Consistent marginals for the spin-1 Heisenberg chain with a field along z

Each site n ∈ ℤ has a spin Sₙ of length 1 (ħ = 1), and

H = Σₙ [Sₙ·Sₙ₊₁ − 3 Sᶻₙ].

Bound the ground-state energy per site, e, by requiring a cluster's density matrix to look translation invariant.

Gaps and percentages come from the printed, rounded numbers, unless stated otherwise.

On S₁…S₄, sharing each term equally among its copies gives

K = (1/3) (S₁·S₂ + S₂·S₃ + S₃·S₄) − (3/4) (Sᶻ₁ + Sᶻ₂ + Sᶻ₃ + Sᶻ₄),

whose translates add up to H. The lowest sectors of K begin at −2.129 for total Sᶻ = 1 (16 states), −(10 + √21)/6 ≈ −2.4304 for 2 (10) and −2.388 for 3 (4). So e ≥ −2.431 (bounds are verified and rounded outwards). Averaged over translations, the true state has the same reduced density matrix (marginal) on S₁S₂S₃ and S₂S₃S₄, and minimizing ⟨K⟩ under that condition raises the bound to −2.266. To see what matters, each row below requires one more operator to have the same mean on all its copies in the cluster. Each was picked for its gain and simplicity, from up to 13 tried at that step.

operator | copies' means in the previous optimal density matrix | e ≥ | part of the full gain so far
Sᶻₙ | 0.81, 0.19, 0.19, 0.81 | −2.281 | 91%
(Sₙ·Sₙ₊₁)² | 1.34, 1.67, 1.34 | −2.267 | 99%

The multipliers of these conditions add terms that cancel between translates. Rounded, they give the certificate

K′ = 0.34 S₁·S₂ + 0.32 S₂·S₃ + 0.34 S₃·S₄ − 0.52 Sᶻ₁ − 0.98 Sᶻ₂ − 0.98 Sᶻ₃ − 0.52 Sᶻ₄ − 0.04 (S₁·S₂)² + 0.08 (S₂·S₃)² − 0.04 (S₃·S₄)².

The lowest sectors of K′ begin at −2.162 for total Sᶻ = 1, −2.2721 for 2 and −2.262 for 3. So e ≥ −2.273. The last row's −2.267 uses the multipliers before rounding, and the full −2.266 uses all the conditions, in separate certificates.

On S₁…S₅, equal shares give −2.394, and equal marginals on S₁…S₄ and S₂…S₅ give −2.260.

operator | copies' means in the previous optimal density matrix | e ≥ | part of the full gain so far | lost if only this row is dropped (from unrounded values)
Sᶻₙ | 0.86, 0.42, 0.43, 0.42, 0.86 | −2.283 | 83% | 32%
Sₙ·Sₙ₊₁ | −0.56, −0.41, −0.41, −0.56 | −2.264 | 97% | 11%
(Sᶻₙ)² | 0.614, 0.643, 0.650, 0.643, 0.614 | −2.260 | 100% | 3%

Rounded, the multipliers of these conditions give

K″ = 0.15 S₁·S₂ + 0.35 S₂·S₃ + 0.35 S₃·S₄ + 0.15 S₄·S₅ − 0.15 Sᶻ₁ − 0.75 Sᶻ₂ − 1.2 Sᶻ₃ − 0.75 Sᶻ₄ − 0.15 Sᶻ₅ − 0.1 (Sᶻ₁)² + 0.05 (Sᶻ₂)² + 0.1 (Sᶻ₃)² + 0.05 (Sᶻ₄)² − 0.1 (Sᶻ₅)².

The lowest sectors of K″ begin at −2.256 for total Sᶻ = 2, −2.265 for 3 and −2.245 for 4. So e ≥ −2.265. The last row's −2.260 uses the multipliers before rounding, in a separate certificate.

Matrix-product states of bond dimension χ give e ≤ −2.217 (χ = 2), −2.225 (χ = 4) and −2.226 (χ = 8 to 32). The best product state found has −2.125, so the correlation energy is about 0.101. The table's three lower bounds impose no condition, equal means for the terms of H, and equal marginals. The gap from the third to −2.226 is given relative to the correlation energy.

cluster | states | no condition | terms of H | marginals | gap | time
S₁S₂ | 9 | −2.5 | −2.5 | −2.5 | 271% | 0.3 s
S₁S₂S₃ | 27 | −2.5 | −7/3 | −7/3 | 106% | 0.06 s
S₁…S₄ | 81 | −2.431 | −2.267 | −2.266 | 40% | 0.1 s
S₁…S₅ | 243 | −2.394 | −2.264 | −2.260 | 34% | 0.2 s

Hence −2.260 ≤ e ≤ −2.226. The lower bound comes from the marginals on S₁…S₅, by a separate certificate that is not printed. On S₁…S₅, operators outside H close 11% of the gap left at −2.264.

uncertified mean | optimum on 4 spins | on 5 | trial state
Sₙ·Sₙ₊₁ | −0.407 | −0.459 | −0.315
Sᶻₙ | 0.620 | 0.600 | 0.637
(Sₙ·Sₙ₊₁)² | 1.224 | 1.262 | 1.215

The optimum has entropy 1.00 bits on S₁…S₄ but 1.33 on S₁S₂S₃, a drop that no translation-invariant state can have. On S₁…S₅ the drop is 1.1 bits.

With coefficient g on O = Sᶻₙ, equal marginals within S₁…S₅ and freshly optimized trial states with χ ≤ 16 give:

g | e ≥ | e ≤ | product state | gap | ⟨O⟩ at the optimum | in the trial state
−0.75 | −1.454 | −1.421 | −1.070 | 9.4% | 0.137 | 0.100
−1.5 | −1.598 | −1.557 | −1.281 | 15% | 0.200 | 0.264
−3 | −2.260 | −2.226 | −2.125 | 34% | 0.600 | 0.637
−4.5 | −3.500001 | −3.499999 | −3.500000 | too little correlation energy | 1.000 | 1.000
−6 | −5.000001 | −4.999999 | −5.000000 | too little correlation energy | 1.000 | 1.000